An angle-dependent inverse-square term in three dimensions

(a) In polar coordinates in three dimensions, let K = −∇² + r² + V(θ)/r² with V = 2 − (1/2) cos θ + (1/4) cos²θ (ħ²/2m = 1). Decide whether K is bounded below, and if so enclose its lowest energy E₀.
(b) As in (a), with V = 2 − (1/2) cos θ + 4 cos²θ.
(c) As in (a), with V = 2 − (1/2) cos θ + 9 cos²θ.

Bounds are rounded outwards (lower ones down, upper ones up). Gaps and percentages come from the rounded numbers as printed.

(a) Let Λ be the lowest level of the angular operator H = L² + V. The radial problem has Λ/r², so by Hardy's inequality K is bounded below if Λ > −1/4, and not if Λ < −1/4. The ground state of H has no node, so work among functions of θ alone. The angular Laplacian is Δψ = ψ″ + ψ′ cot θ, with weight sin θ. With c = cos θ ∈ [−1, 1], V = c²/4 − c/2 + 2.

For real W(θ), integrating ‖ψ′ + Wψ‖² by parts gives H = A†A + U, with A = d/dθ + W and U = V + div W − W², where div W = W′ + W cot θ. As A†A ≥ 0, Λ ≥ inf U, and a number lies under U if the difference can be written with no negative term. With W = (bc + a) sin θ, U = b²c⁴ + 2abc³ + (a² − b² + 3b + 1/4)c² + (−2ab + 2a − 1/2)c − a² − b + 2, and inf U is largest near a = 0.234 and b = −0.0915. For W = (23/100 − 7c/80) sin θ,
  div W = −21c²/80 + 23c/50 + 7/80 and W² = −49c⁴/6400 + 161c³/4000 − 7239c²/160000 − 161c/4000 + 529/10000
  U = 49c⁴/6400 − 161c³/4000 + 5239c²/160000 + c/4000 + 10173/5000
  U − 1017/500 = c²(1 − c)(1043/32000 − 49c/6400) + 3c²/20000 + (c/4000 + 3/5000) ≥ 0
so Λ ≥ 1017/500 = 2.034.

Take ψ = 1 + c/4, so that ψ′ = −(1/4) sin θ. Averaging over the normalized measure, ⟨cⁿ⁺²⟩/⟨cⁿ⟩ = (n + 1)/(n + 3) and odd moments vanish, so ⟨c²⟩ = 1/3 and ⟨c⁴⟩ = 1/5. Then
  norm = ⟨c²/16 + c/2 + 1⟩ = 1/48 + 1 = 49/48
  kinetic = ⟨−c²/16 + 1/16⟩ = −1/48 + 1/16 = 1/24
  potential = ⟨c⁴/64 + 3c³/32 + c²/8 + c/2 + 2⟩ = 1/320 + 1/24 + 2 = 1963/960
and Λ ≤ (1/24 + 1963/960)/(49/48) = 2003/980 < 2.04388.

So K is bounded below. Its Friedrichs extension has E₀ = 2(1 + √(Λ + 1/4)), which increases with Λ: E₀ ≥ 2(1 + √(571/250)) = 2 + √5710/25 > 5.02258 and E₀ ≤ 2(1 + √(562/245)) = 2 + 2√2810/35 < 5.02912.

So 5.02258 ≤ E₀ ≤ 5.02912, a gap of 0.13% of E₀ itself. Numerically (uncertified) E₀ ≈ 5.028868. On the same scale the lower bound misses it by 0.13%, and the upper by 0.0050%.

(b) With c = cos θ ∈ [−1, 1], V = 4c² − c/2 + 2.

With W = (bc + a) sin θ, U = b²c⁴ + 2abc³ + (a² − b² + 3b + 4)c² + (−2ab + 2a − 1/2)c − a² − b + 2, and inf U is largest near a = 0.134 and b = −1.10. For W = (1/8 − 11c/10) sin θ,
  div W = −33c²/10 + c/4 + 11/10 and W² = −121c⁴/100 + 11c³/40 + 1911c²/1600 − 11c/40 + 1/64
  U = 121c⁴/100 − 11c³/40 − 791c²/1600 + c/40 + 987/320
  U − 3 = (121/100)(c² − 5c/44 − 1/4)² + (7/128)(c − 2/5)² + 129c²/3200 ≥ 0
so Λ ≥ 3.

Take ψ = 1 + c/8 − c²/2, so that ψ′ = (c − 1/8) sin θ. Averaging over the normalized measure, ⟨cⁿ⁺²⟩/⟨cⁿ⟩ = (n + 1)/(n + 3) and odd moments vanish, so ⟨c²⟩ = 1/3, ⟨c⁴⟩ = 1/5 and ⟨c⁶⟩ = 1/7. Then
  norm = ⟨c⁴/4 − c³/8 − 63c²/64 + c/4 + 1⟩ = 1/20 − 21/64 + 1 = 231/320
  kinetic = ⟨−c⁴ + c³/4 + 63c²/64 − c/4 + 1/64⟩ = −1/5 + 21/64 + 1/64 = 23/160
  potential = ⟨c⁶ − 5c⁵/8 − 27c⁴/8 + 159c³/128 + 61c²/32 + 2⟩ = 1/7 − 27/40 + 61/96 + 2 = 7067/3360
and Λ ≤ (23/160 + 7067/3360)/(231/320) = 15100/4851 < 3.1128.

So K is bounded below. Its Friedrichs extension has E₀ = 2(1 + √(Λ + 1/4)), which increases with Λ: E₀ ≥ 2(1 + √(13/4)) = 2 + √13 > 5.6055 and E₀ ≤ 2(1 + √(65251/19404)) = 2 + √717761/231 < 5.6676.

So 5.6055 ≤ E₀ ≤ 5.6676, a gap of 1.1% of E₀ itself. Numerically (uncertified) E₀ ≈ 5.66550. On the same scale the lower bound misses it by 1.1%, and the upper by 0.037%.

(c) With c = cos θ ∈ [−1, 1], V = 9c² − c/2 + 2.

With W = (bc + a) sin θ, U = b²c⁴ + 2abc³ + (a² − b² + 3b + 9)c² + (−2ab + 2a − 1/2)c − a² − b + 2, and inf U is largest near a = 0.0917 and b = −2.04. For W = (1/12 − 2c) sin θ,
  div W = −6c² + c/6 + 2 and W² = −4c⁴ + c³/3 + 575c²/144 − c/3 + 1/144
  U = 4c⁴ − c³/3 − 143c²/144 + 575/144
  U − 35/9 = 4c⁴ − c³/3 − 143c²/144 + 5/48 = 4(c² − c/24 − 1/8)² + (1/24)(1 − c) ≥ 0
so Λ ≥ 35/9 > 3.888.

Take ψ = 1 − 3c²/4, so that ψ′ = (3c/2) sin θ. Averaging over the normalized measure, ⟨cⁿ⁺²⟩/⟨cⁿ⟩ = (n + 1)/(n + 3) and odd moments vanish, so ⟨c²⟩ = 1/3, ⟨c⁴⟩ = 1/5 and ⟨c⁶⟩ = 1/7. Then
  norm = ⟨9c⁴/16 − 3c²/2 + 1⟩ = 9/80 − 1/2 + 1 = 49/80
  kinetic = ⟨−9c⁴/4 + 9c²/4⟩ = −9/20 + 3/4 = 3/10
  potential = ⟨81c⁶/16 − 9c⁵/32 − 99c⁴/8 + 3c³/4 + 6c² − c/2 + 2⟩ = 81/112 − 99/40 + 2 + 2 = 1259/560
and Λ ≤ (3/10 + 1259/560)/(49/80) = 1427/343 < 4.161.

So K is bounded below. Its Friedrichs extension has E₀ = 2(1 + √(Λ + 1/4)), which increases with Λ: E₀ ≥ 2(1 + √(149/36)) = 2 + √149/3 > 6.068 and E₀ ≤ 2(1 + √(6051/1372)) = 2 + √42357/49 < 6.201.

So 6.068 ≤ E₀ ≤ 6.201, a gap of 2.2% of E₀ itself. Numerically (uncertified) E₀ ≈ 6.1845. On the same scale the lower bound misses it by 1.9%, and the upper by 0.27%.